Ising model on the Lieb lattice, with J₁, J₂, J₃′ and J₃″

The infinite Lieb lattice consists of the integer points (x, y) with no odd coordinate (type A) or one (type B), with metric R² = x² + y². Each site has a spin σ = ±1, and H = Σ J σᵢσⱼ, counting each pair once, with couplings labelled by symmetry class.

class | R² | example | pairs per site
1 | 1 | (0,0) to (1,0), A–B | 4/3
2 | 2 | (1,0) to (0,1), B–B | 4/3
3′ | 4 | (−1,0) to (1,0), B–B, a site at its midpoint | 2/3
3″ | 4 | (0,1) to (2,1), B–B, no site at its midpoint | 2/3

Bound the ground-state energy per site, E₀, for (J₁, J₂, J₃′, J₃″) = (12, 5, 3, −2), (−6, 3, 1, 1), (−3, 2, −1, 1), (5, 3, −5, 1) and (6, 4, 1, −3).

With spatial averages C = ⟨σᵢσⱼ⟩, the energy per site is E = (4/3)J₁C₁ + (4/3)J₂C₂ + (2/3)J₃′C₃′ + (2/3)J₃″C₃″. An inequality that holds in every state of a small cluster can be averaged over all the cluster's symmetry images. That makes it a linear constraint on these moments in any configuration, periodic or not. Below, a, b, c, … are the values on a cluster's sites, in order, and brackets give the classes of their pairs. Each step adds a constraint that the last optimum violates, and minimizes E again. The steps were picked from a wider search, with the final certificate known.

For (12, 5, 3, −2), E = 16C₁ + (20/3)C₂ + 2C₃′ − (4/3)C₃″. Term by term, E ≥ −26 at the moments (C₁, C₂, C₃′, C₃″) = (−1, −1, −1, 1).
On the right triangle a (0,0), b (1,0), c (0,1) [ab, ac in class 1; bc in 2], ⟨(a+b+c)²⟩ = 3 + 4C₁ + 2C₂ ≥ 1, as the sum is odd, so L₁ = 1 + 2C₁ + C₂ ≥ 0. It was −2 at the last optimum; now linear programming gives E ≥ −38/3 at (−1, 1, −1, 1).
On the straight row a (−1,0), b (0,0), c (1,0) [ab, bc in 1; ac in 3′], (a+b+c)² ≥ 1 gives L₂ = 1 + 2C₁ + C₃′ ≥ 0. It was −2; now E ≥ −10 at (0, −1, −1, 1).
On (−1,0), (1,0), (0,1) [ac, bc in 2; ab in 3′], (a+b+c)² ≥ 1 gives L₃ = 1 + 2C₂ + C₃′ ≥ 0. It was −2; now E ≥ −86/9 at (−1/3, −1/3, −1/3, 1).
On the centred square a (0,−1), b (−1,0), c (0,0), d (1,0), e (0,1) [ac, bc, cd, ce in 1; ab, ad, be, de in 2; ae, bd in 3′], ⟨(a+b+c+d+e)²⟩ = 5 + 8C₁ + 8C₂ + 4C₃′ ≥ 1, so L₄ = 1 + 2C₁ + 2C₂ + C₃′ ≥ 0. It was −2/3; now E ≥ −28/3 at (−1/2, 0, 0, 1).
The certificate is E + 28/3 = 6L₁ + (5/3)L₂ + (1/3)L₄ + (4/3)(1 − C₃″), in which no term is negative. From above, a search of periodic cells suggests σ = −1 only at (1,0), (0,1), (1,2), with periods (2,0), (0,4) (6-site cell). Per cell 6 of 8, 4 of 8, 2 of 4 and 0 of 4 pairs are antiparallel, which matches the optimum, so E₀ = −28/3.
Relative to the ordering energy (a uniformly random configuration’s energy minus this one’s), 28/3, the gap went 179%, 36%, 7.1%, 2.4%, 0, and dropping one constraint reopens it to 64% (L₁), 36% (L₂) or 2.4% (L₄). For general couplings the multipliers are (2J₁ − 2J₃′)/3 on L₁, (J₁ − 2J₂ + J₃′)/3 on L₂, (2J₂ + J₃′ − J₁)/3 on L₄ and −2J₃″/3 on (1 − C₃″). Varying J₂ alone, the proof holds for 9/2 ≤ J₂ ≤ 15/2. Below 9/2 the structure is beaten by σ = +1 on type A and σ = −1 on type B, with moments (−1, 1, 1, 1). Above 15/2 it is beaten by σ = −1 only where x ≡ 1 mod 2 (3-site cell), with moments (0, −1, 1, 1).

For (−6, 3, 1, 1), E = −8C₁ + 4C₂ + (2/3)C₃′ + (2/3)C₃″. With L₁ to L₄, E ≥ −12 at (1, −1, 1, −1).
On the sites of L₁, (b+c−a)² ≥ 1 gives L₅ = 1 − 2C₁ + C₂ ≥ 0. It was −2; now E ≥ −16/3 at (1, 1, −1, −1).
On the sites of L₂, (a−b+c)² ≥ 1 gives L₆ = 1 − 2C₁ + C₃′ ≥ 0. It was −2; now E ≥ −44/9 at (1/3, −1/3, −1/3, −1).
On (1,0), (0,1), (2,1) [ab, ac in 2; bc in 3″], (a+b+c)² ≥ 1 gives L₇ = 1 + 2C₂ + C₃″ ≥ 0. It was −2/3; now E ≥ −14/3 at (1/2, 0, 0, −1).
The certificate is E + 14/3 = (10/3)L₅ + (2/3)L₆ + (1/3)L₇ + (1/3)(1 + C₃″). Take σ = −1 only at (0,0), (1,0), (2,0), (3,0), (0,1), (2,3), with periods (4,0), (0,4) (12-site 2×2 cell). Per cell 4 of 16, 8 of 16, 4 of 8 and 8 of 8 pairs are antiparallel, which matches the optimum, so E₀ = −14/3.
Relative to the ordering energy, 14/3, the gap went 157%, 14%, 4.8%, 0, and dropping one constraint reopens it to 129% (L₅), 14% (L₆) or 4.8% (L₇). The simpler choice of σ = +1 only where y ≡ 1 mod 4 (6-site cell) has moments (1/2, 0, 0, 1), so the certificate's nonzero terms are L₇ = 2 and 1 + C₃″ = 2, and it lies (1/3)·2 + (1/3)·2 = 4/3 above the lower bound.

For (−3, 2, −1, 1), E = −4C₁ + (8/3)C₂ − (2/3)C₃′ + (2/3)C₃″. With L₁ to L₇, E ≥ −10/3 at (1/2, 0, 1, −1).
The certificate is E + 10/3 = 2L₅ + (1/3)L₇ + (2/3)(1 − C₃′) + (1/3)(1 + C₃″). Take σ = −1 only at (0,0), (1,0), (3,0), (0,1), (0,3), with periods (4,0), (0,4) (12-site 2×2 cell). Per cell 4 of 16, 8 of 16, 0 of 8 and 8 of 8 pairs are antiparallel, which matches the optimum, so E₀ = −10/3.
Relative to the ordering energy, 10/3, dropping one constraint reopens the gap to 100% (L₅) or 20% (L₇). In this structure (0,2) and (2,0) and their periodic copies can each change at no cost, and no two share a term, so the residual entropy is at least (1/6) ln 2 per site.

For (5, 3, −5, 1), E = (20/3)C₁ + 4C₂ − (10/3)C₃′ + (2/3)C₃″. With L₁ to L₇, E ≥ −22/3 at (−1/2, 0, 1, −1).
The certificate is E + 22/3 = (10/3)L₁ + (1/3)L₇ + (10/3)(1 − C₃′) + (1/3)(1 + C₃″). Take σ = −1 only at (0,0), (2,0), (0,1), (1,2), (3,2), (0,3), with periods (4,0), (0,4) (12-site 2×2 cell). Per cell 12 of 16, 8 of 16, 0 of 8 and 8 of 8 pairs are antiparallel, which matches the optimum, so E₀ = −22/3.
Relative to the ordering energy, 22/3, dropping one constraint reopens the gap to 45% (L₁) or 9.1% (L₇). As C₂ = (1/2)L₇ − (1/2)(1 + C₃″), any configuration within ε of E₀ has −(3/2)ε ≤ C₂ ≤ (3/2)ε.

For (6, 4, 1, −3), E = 8C₁ + (16/3)C₂ + (2/3)C₃′ − 2C₃″. With L₁ to L₇, E ≥ −20/3 at (0, −1, 1, 1).
The certificate is E + 20/3 = (8/3)L₁ + (4/3)L₄ + (2/3)(1 − C₃′) + 2(1 − C₃″). Take σ = −1 only where x ≡ 1 mod 2 (3-site cell). Per cell 2 of 4, 4 of 4, 0 of 2 and 0 of 2 pairs are antiparallel, which matches the optimum, so E₀ = −20/3.
Relative to the ordering energy, 20/3, dropping one constraint reopens the gap to 40% (L₁). Dropping just L₄ costs nothing. For general couplings the multipliers are (4J₁ − 4J₂)/3 on L₁, (4J₂ − 2J₁)/3 on L₄, (4J₂ − 2J₁ − 2J₃′)/3 on (1 − C₃′) and −2J₃″/3 on (1 − C₃″). Varying J₃′ alone, the proof holds for J₃′ ≤ 2. Above 2 the structure is beaten by σ = −1 only at (1,0), (0,1), (1,2), with periods (2,0), (0,4) (6-site cell), with moments (−1/2, 0, 0, 1).

The searches whose results were kept took under 0.01 s, with candidate clusters and inequalities already listed.